Density-matrix bounds for methylenephosphorane (H₃PCH₂) as the C–P bond stretches, (6e, 6o)

The model geometry is Cs, with these bond lengths in Å: C–P 1.67; P–H1, P–H2 1.41; P–H3 1.45; C–H4, C–H5 1.09. Angles: H3–P–C 130°, H1–P–C 113°, H4–C–P 118°. Dihedrals: H3–P–C–H4 76°, H1–P–C–H4 −45°, H2–P–C–H4 −163°. From there C–P is set to r = 1.4, 1.67, 2, 2.4, 2.8, 3.3 and 4.2 Å, the pieces moving rigidly. At each point H is the Coulomb Hamiltonian of 6 electrons in the 6 natural orbitals of a ¹A′ CASSCF/cc-pVDZ solution, with 10 inner orbitals (8 a′, 2 a″) kept full. This finite model is defined by its integrals in double precision, and its lower bounds say nothing about the continuum.

Orbitals at 1.67 Å (Cs labels; main atomic weights):
1 (a′): σ(P–H1, P–H2); H1/H2 1s 43%, P 3p 35%
2 (a″): σ(P–H1, P–H2); H1/H2 1s 53%, P 3p 44%
3 (a′): mixed; C 2p 67%, H3 1s 8%
4 (a′): mixed; P 3p 36%, C 2p 21%, H1/H2 1s 11%, non-valence 17%
5 (a′): σ*(P–H); H1/H2 1s 37%, P 3s 28%, non-valence 15%
6 (a″): σ*(P–H1, P–H2); P 3p 47%, H1/H2 1s 45%

E(r) is H's lowest singlet eigenvalue, in millihartree (mEh) from −381.416 hartree. The correlation energy will mean its depth below the restricted Hartree–Fock solution of H that is reached from Φ, the closed-shell determinant of these orbitals with most weight in that state. How do the lower bounds hold up along this path, and do MP2 or coupled cluster fall below them?

Energy bounds are rounded outwards (lower ones down, upper ones up), and MP2, CCSD and CCSD(T) energies towards E. The bounds' gaps, and the percentages that follow, come from the printed numbers, and are rounded up where marked ≤.

⟨H⟩ is linear in the one- and two-electron density matrices (the moments), so its minimum under conditions that every state obeys is a lower bound, here certified in interval arithmetic. The minimizing moments are called the optimum. With annihilators a, occupations n = a†a and their total N, ⟨B†B⟩ ≥ 0 for any linear combination B of monomials aa (D), a†a† (Q) or a†a (G). For aaa (T1) or a†aa (T2), the three-electron terms cancel in ⟨B†B + BB†⟩ ≥ 0. The moments are spin-invariant, and obey the sum rules ⟨X(N − 6)⟩ = ⟨XS_z⟩ = 0 for X = 1 or a†a.

Full CI gives the trial state Ψ (¹A′), which is numerically exact, so the gaps below are the lower bounds' own slack.
r | natural occupations | weight of Φ | correlation energy | E ≤
1.4 Å | 1.99 1.98 1.98 0.02 0.02 0.02 | 0.97 | 41.2 | 41.858
1.67 Å | 1.98 1.98 1.97 0.03 0.02 0.02 | 0.96 | 44.5 | −44.905
2 Å | 1.98 1.98 1.94 0.06 0.02 0.02 | 0.95 | 49.4 | −8.740
2.4 Å | 1.98 1.98 1.92 0.08 0.02 0.02 | 0.94 | 48.5 | 48.282
2.8 Å | 1.98 1.98 1.91 0.09 0.02 0.02 | 0.93 | 49.7 | 49.287
3.3 Å | 1.98 1.98 1.90 0.10 0.02 0.02 | 0.93 | 51.2 | 33.292
4.2 Å | 1.98 1.98 1.91 0.09 0.02 0.02 | 0.93 | 50.9 | 25.099

Lower bounds, with each gap as a share of the correlation energy:
r | DQ | DQG | DQG+T1 | DQG+T1+T2
1.4 Å | 14.7 (66%) | 40.979 (2.1%) | 41.788 (0.17%) | 41.855 (0.0073%)
1.67 Å | −74.7 (67%) | −45.926 (2.3%) | −44.994 (0.20%) | −44.909 (0.0090%)
2 Å | −45.6 (75%) | −11.73 (6.1%) | −9.008 (0.54%) | −8.755 (0.030%)
2.4 Å | 10.9 (77%) | 44.65 (7.5%) | 47.967 (0.65%) | 48.263 (0.039%)
2.8 Å | −113.1 (327%) | 48.139 (2.3%) | 49.232 (0.11%) | 49.283 (0.0080%)
3.3 Å | −186 (428%) | 32.397 (1.7%) | 33.265 (0.053%) | 33.290 (≤ 0.0040%)
4.2 Å | −247 (535%) | 24.311 (1.5%) | 25.085 (0.028%) | 25.098 (≤ 0.0020%)
mean seconds | 0.05 | 0.09 | 0.2 | 0.7

Next is the DQG optimum, uncertified. An eigenvalue is the least value of a condition's mean square over B with coefficients of norm 1 (– if above −10⁻⁵).
r | DQG gap | largest difference from Ψ's occupations | T1 eigenvalue | T2 eigenvalue | gap closed by T1
1.4 Å | 0.879 | 0.0016 | −0.0017 | −0.0029 | 92%
1.67 Å | 1.021 | 0.0018 | −0.0017 | −0.0029 | 91%
2 Å | 2.99 | 0.0035 | −0.0050 | −0.011 | 91%
2.4 Å | 3.632 | 0.0046 | −0.0057 | −0.0097 | 91%
2.8 Å | 1.148 | 0.0023 | −0.0052 | −0.012 | 95%
3.3 Å | 0.895 | 0.0024 | −0.0075 | −0.020 | 97%
4.2 Å | 0.788 | 0.0024 | −0.0090 | −0.023 | 98%

At 1.67 Å, Ψ has the leading weights |222000⟩ 0.965, |220200⟩ 0.013, |112011⟩ 0.0064 (digits are occupations of that point's natural orbitals, in order). The DQG optimum violates T2, for example on orbitals 1 [σ(P–H1, P–H2)], 4 [mixed], 5 [σ*(P–H)] and 6 [σ*(P–H1, P–H2)]. Take B₁ = a†₆↓a₄↑a₁↑, B₂ = a†₅↓a₆↑a₁↑ and B₃ = a†₆↓a₅↑a₁↑ (braces are anticommutators).
rounded mean of | Ψ | DQG
{B₁†, B₁} = n₁↑n₄↑(1−n₆↓) + (1−n₁↑)(1−n₄↑)n₆↓ = n₆↓ + n₁↑n₄↑ − n₁↑n₆↓ − n₄↑n₆↓ | 0.0177 | 0.0170
{B₂†, B₂} = n₁↑(1−n₅↓)n₆↑ + (1−n₁↑)n₅↓(1−n₆↑) | 0.0066 | 0.0087
{B₃†, B₃} = n₁↑n₅↑(1−n₆↓) + (1−n₁↑)(1−n₅↑)n₆↓ | 0.0046 | 0.0026
{B₁†, B₂} = −[n₁↑ + (1−n₁↑)]a†₄↑a†₅↓a₆↓a₆↑ = −a†₄↑a†₅↓a₆↓a₆↑ | −0.0017 | −0.0018
{B₁†, B₃} = [n₁↑(1−n₆↓) − (1−n₁↑)n₆↓]a†₄↑a₅↑ = (n₁↑ − n₆↓)a†₄↑a₅↑ | −0.0033 | −0.0031
{B₂†, B₃} = −[n₁↑ + (1−n₁↑)]a†₆↑a†₆↓a₅↓a₅↑ = −a†₆↑a†₆↓a₅↓a₅↑ | −0.0042 | −0.0048
For B = B₁ + 2B₂ + 3B₃, the last column gives ⟨B†B + BB†⟩ = 0.0170 + 4×0.0087 + 9×0.0026 − 4×0.0018 − 6×0.0031 − 12×0.0048 = −0.0082, against 0.0085 in Ψ. Alone, this 3×3 block gives E ≥ −45.860, closing 6.5% of the gap.

That optimum also violates T1, for example on orbitals 1, 2 [σ(P–H1, P–H2)], 4 [mixed] and 5 [σ*(P–H)]. Take B₁ = a₄↓a₂↑a₁↑ and B₂ = a₅↓a₂↑a₁↑.
rounded mean of | Ψ | DQG
{B₁†, B₁} = n₁↑n₂↑n₄↓ + (1−n₁↑)(1−n₂↑)(1−n₄↓) = 1 − n₁↑ − n₂↑ − n₄↓ + n₁↑n₂↑ + n₁↑n₄↓ + n₂↑n₄↓ | 0.0146 | 0.0140
{B₂†, B₂} = n₁↑n₂↑n₅↓ + (1−n₁↑)(1−n₂↑)(1−n₅↓) | 0.0013 | 0.0005
{B₁†, B₂} = [n₁↑n₂↑ − (1−n₁↑)(1−n₂↑)]a†₄↓a₅↓ = −(1 − n₁↑ − n₂↑)a†₄↓a₅↓ | −0.0035 | −0.0038
In the last column the cross term's size exceeds the Cauchy–Schwarz limit √(0.0140×0.0005) = 0.0026. For B = B₁ + 3B₂, ⟨B†B + BB†⟩ = 0.0140 + 9×0.0005 − 6×0.0038 = −0.0043, against 0.0053 in Ψ. Alone, this 2×2 block gives E ≥ −45.901, closing 2.4% of the gap.

At 2.4 Å, where the DQG gap is largest in mEh, Ψ has the leading weights |222000⟩ 0.939, |220200⟩ 0.039, |112011⟩ 0.0081. The DQG optimum violates T2, for example on orbitals 2 [σ(P–H1, P–H2)], 3 [mixed], 4 [σ*(C–P)] and 6 [σ*(P–H1, P–H2)]. Take B₁ = a†₆↓a₄↓a₄↑ and B₂ = a†₂↑a₄↑a₃↑.
rounded mean of | Ψ | DQG
{B₁†, B₁} = n₄↑n₄↓(1−n₆↓) + (1−n₄↑)(1−n₄↓)n₆↓ = n₆↓ + n₄↑n₄↓ − n₄↑n₆↓ − n₄↓n₆↓ | 0.0490 | 0.0457
{B₂†, B₂} = (1−n₂↑)n₃↑n₄↑ + n₂↑(1−n₃↑)(1−n₄↑) | 0.0008 | −0.0001
{B₁†, B₂} = −[n₄↑ + (1−n₄↑)]a†₂↑a†₄↓a₆↓a₃↑ = −a†₂↑a†₄↓a₆↓a₃↑ | −0.0036 | −0.0087
The last column's −0.0001 for B₂ is already impossible, and the cross term makes it worse. For B = B₁ + 4B₂, ⟨B†B + BB†⟩ = 0.0457 − 16×0.0001 − 8×0.0087 = −0.0255, against 0.0330 in Ψ. Alone, this 2×2 block gives E ≥ 44.82, closing 4.7% of the gap.

That optimum also violates T1, for example on orbitals 1, 2 [σ(P–H1, P–H2)] and 5 [σ*(P–H1, P–H2)]. For B = a₅↑a₂↑a₁↑, {B†, B} = n₁↑n₂↑n₅↑ + (1−n₁↑)(1−n₂↑)(1−n₅↑) = 1 − n₁↑ − n₂↑ − n₅↑ + n₁↑n₂↑ + n₁↑n₅↑ + n₂↑n₅↑ has the mean 0.0002 in Ψ, but −0.0012 in that optimum. Alone, this inequality gives E ≥ 44.79, closing 3.9% of the gap.

At 4.2 Å, Ψ has the leading weights |222000⟩ 0.934, |220200⟩ 0.045, |112011⟩ 0.0086. The DQG optimum violates T1, for example on orbitals 3 [on C], 4 [C 2p] and 6 [σ*(P–H1, P–H2)]. Take B₁ = a₆↑a₄↓a₄↑ and B₂ = a₆↑a₃↓a₃↑.
rounded mean of | Ψ | DQG
{B₁†, B₁} = n₄↑n₄↓n₆↑ + (1−n₄↑)(1−n₄↓)(1−n₆↑) = 1 − n₄↑ − n₄↓ − n₆↑ + n₄↑n₄↓ + n₄↑n₆↑ + n₄↓n₆↑ | 0.945 | 0.963
{B₂†, B₂} = n₃↑n₃↓n₆↑ + (1−n₃↑)(1−n₃↓)(1−n₆↑) | 0.055 | 0.036
{B₁†, B₂} = [n₆↑ + (1−n₆↑)]a†₄↑a†₄↓a₃↓a₃↑ = a†₄↑a†₄↓a₃↓a₃↑ | −0.210 | −0.210
In the last column the cross term's size exceeds the Cauchy–Schwarz limit √(0.963×0.036) = 0.186. For B = B₁ + 4B₂, ⟨B†B + BB†⟩ = 0.963 + 16×0.036 − 8×0.210 = −0.141, against 0.145 in Ψ. Alone, this 2×2 block gives E ≥ 24.317, closing 0.8% of the gap.

MP2, CCSD (iterated from the CISD amplitudes) and CCSD(T) are floating-point values for the same H, on the restricted Hartree–Fock solution that Φ relaxes to.
r | HOMO–LUMO gap (hartree) | MP2 | CCSD | CCSD(T)
1.4 Å | 0.90 | 56.1 | 41.900 | 41.872
1.67 Å | 0.74 | −29.0 | −44.856 | −44.889
2 Å | 0.60 | 10.5 | −8.693 | −8.721
2.4 Å | 0.47 | 68.5 | 48.370 | 48.319
2.8 Å | 0.61 | 72.9 | 49.318 | 49.300
3.3 Å | 0.62 | 58.0 | 33.311 | 33.300
4.2 Å | 0.63 | 49.4 | 25.113 | 25.104
All the values shown lie above the upper bounds, and so above E.

One point's lower bound and another's upper bound enclose E(4.2 Å) − E(1.67 Å), which the trial energies put at 70.004.
conditions | at least | at most | width over that
DQG | 24.311 − (−44.905) = 69.216 | 25.099 − (−45.926) = 71.025 | 2.6%
DQG+T1 | 25.085 − (−44.905) = 69.99 | 25.099 − (−44.994) = 70.093 | 0.15%
DQG+T1+T2 | 25.098 − (−44.905) = 70.003 | 25.099 − (−44.909) = 70.008 | 0.0071%
DQG proves that 1.67 Å is the lowest of these points in this orbital space, whereas DQ cannot rule out 2 Å, 2.8 Å, 3.3 Å or 4.2 Å.